Delsarte–Yudin bounds for 33 axes on ℝP² with the frame potential (1 − r²)^(9/2)

N = 33 undirected axes in ℝ³ act as classical particles. Two at an angle θ have the distance r = sin θ. The energy E sums (1 − r²)^(9/2) over all 528 pairs, and E₀ is its minimum. Particles may coincide.

Bounds, including those on the energy's second difference in N, are rounded outwards (lower ones down, upper ones up). Gaps and the slack on the trial come from the printed bounds, and shares of the slack are rounded so that they add up.

With t = cos²θ, a pair has f(t) = t^(9/2). The zonal polynomials of ℝP² are P₁ = (3t − 1)/2, P₂ = (35t² − 30t + 3)/8, P₃ = (231t³ − 315t² + 105t − 5)/16, P₄ = (6435t⁴ − 12012t³ + 6930t² − 1260t + 35)/128, P₅ = (46189t⁵ − 109395t⁴ + 90090t³ − 30030t² + 3465t − 63)/256, … By the addition theorem, each structure factor S_k = 1 + (2/33) Σ_pairs P_k(t) is a sum of squares. For h = Σ c_k P_k,
E = 544.5 c₀ − 16.5 h(1) + Σ_pairs (f − h) + 16.5 Σ_(k≥1) c_k S_k,
so E₀ ≥ 544.5 c₀ − 16.5 h(1) if h ≤ f and c₁, c₂, … ≥ 0. Numerically f = 0.100 + 0.375 P₁ + 0.338 P₂ + 0.152 P₃ + 0.0332 P₄ + 0.00205 P₅ − 0.000111 P₆ + (1.61×10⁻⁵) P₇ − (3.52×10⁻⁶) P₈ + … The negative P₆ term rules out h = f.

Linear programs find h, and interval arithmetic proves h ≤ f. The dual optimum (uncertified) gives a particle w partners at each contact point t, and its first negative S_k shows the least degree worth trying next.
degree | t (w) with w ≥ 0.01 | f(t) | lower bound | next S_k ≤ −0.002 (k ≤ 30) | seconds
1 | 0.313 (32) | 0.005 | 2.8 | S₂ = −11 | 0.04
2 | 0 (14.1), 0.56 (17.9) | 0, 0.074 | 21.6 | S₃ = −8.3 | 0.04
3 | 0.106 (20.6), 0.687 (11.4) | 4×10⁻⁵, 0.185 | 34.71 | S₄ = −6.4 | 0.09
4 | 0 (8.9), 0.261 (15), 0.753 (8.1) | 0, 0.002, 0.279 | 37.780 | S₅ = −4.6 | 0.05
5 | 0 (8), 0.22 (14.2), 0.689 (9.1), 1 (0.57) | 0, 0.001, 0.187, 1 | 37.9322 | S₇ = −2.1 | 0.06
7 | 0.008 (9), 0.234 (13.6), 0.695 (8.9), 1 (0.54) | 4×10⁻¹⁰, 0.001, 0.195, 1 | 37.9349 | S₈ = −1.7 | 0.06
9 | 0.004 (8.2), 0.177 (7.6), 0.287 (7), 0.701 (8.7), 1 (0.52) | 2×10⁻¹¹, 0.0004, 0.004, 0.202, 1 | 37.9356 | S₁₄ = −0.42 | 0.07
14 | 0 (4), 0.009 (4.2), 0.179 (7.7), 0.289 (6.9), 0.701 (8.7), 1 (0.52) | 0, 6×10⁻¹⁰, 0.0004, 0.004, 0.202, 1 | 37.9356 | S₁₅ = −0.018 | 0.08
30 | 0 (4.1), …, 0.215 (0.56), 0.289 (6.7), 0.701 (8.7), 1 (0.52) | 0, …, 0.001, 0.004, 0.202, 1 | 37.9356 | – | 0.1

The best of 300 descents has, numerically, the point group C2h and 18 kinds of site, with t from 2×10⁻⁵ to 0.901. Its S_k start 3×10⁻⁸, 1.1×10⁻⁶, 1.2×10⁻⁶, 3.3×10⁻⁵, 0.0031, 1.9, 0.91, 1.8. Its verified energy gives 37.9356 ≤ E₀ ≤ 37.9468. Random positions average 52.80, so the correlation energy (the amount that the upper bound saves) is 14.85. Relative to the correlation energy, the gap is 237% at degree 1, 110% at 2, 22% at 3, 1.1% at 4, 0.098% at 5, 0.080% at 7, 0.075% at 9, 0.075% at 14 and 0.075% at 30.

A short certificate is exactly
h = 0.09997 + 0.37491 P₁ + 0.33743 P₂ + 0.1523 P₃ + 0.03319 P₄ + 0.00211 P₅ + 0.00008 P₇,
with h ≤ f proved on 13 subintervals. It has h(1) = 0.99999 against f(1) = 1, so E₀ ≥ 37.9338. Its slack on the trial is 0.0130. From unrounded values, the S_k supply 10.3% of that, including S₇ (9.2%). The table shares out the rest, assigning the trial's pairs to the nearest local minimum of f − h.
t | P₁, P₂, P₃, P₄, P₅, P₇ | f | h | pairs | share of slack
0.017 | −0.475, 0.313, −0.207, 0.121, −0.048, 0.067 | 1×10⁻⁸ | −0.000003 | 180 | 5.0%
0.23 | −0.155, −0.256, 0.331, −0.128, −0.136, −0.126 | 0.001342 | 0.001341 | 179 | 10.5%
0.694 | 0.541, −0.12, −0.415, −0.188, 0.197, 0.043 | 0.193249 | 0.193246 | 149 | 47.9%
1 | 1, 1, 1, 1, 1, 1 | 1.000000 | 0.999990 | 20 | 26.3%

The same h gives E₀ ≥ 0.049985N² − 0.499995N for every N.
N | lower | upper
31 | 32.5357 | 32.5470
32 | 35.1848 | 35.1969
33 | 37.9338 | 37.9468
34 | 40.7828 | 40.7969
35 | 43.7318 | 43.7462
With the best bounds for 33, this puts E₀(34) − 2E₀(33) + E₀(32) between 0.074 and 0.123.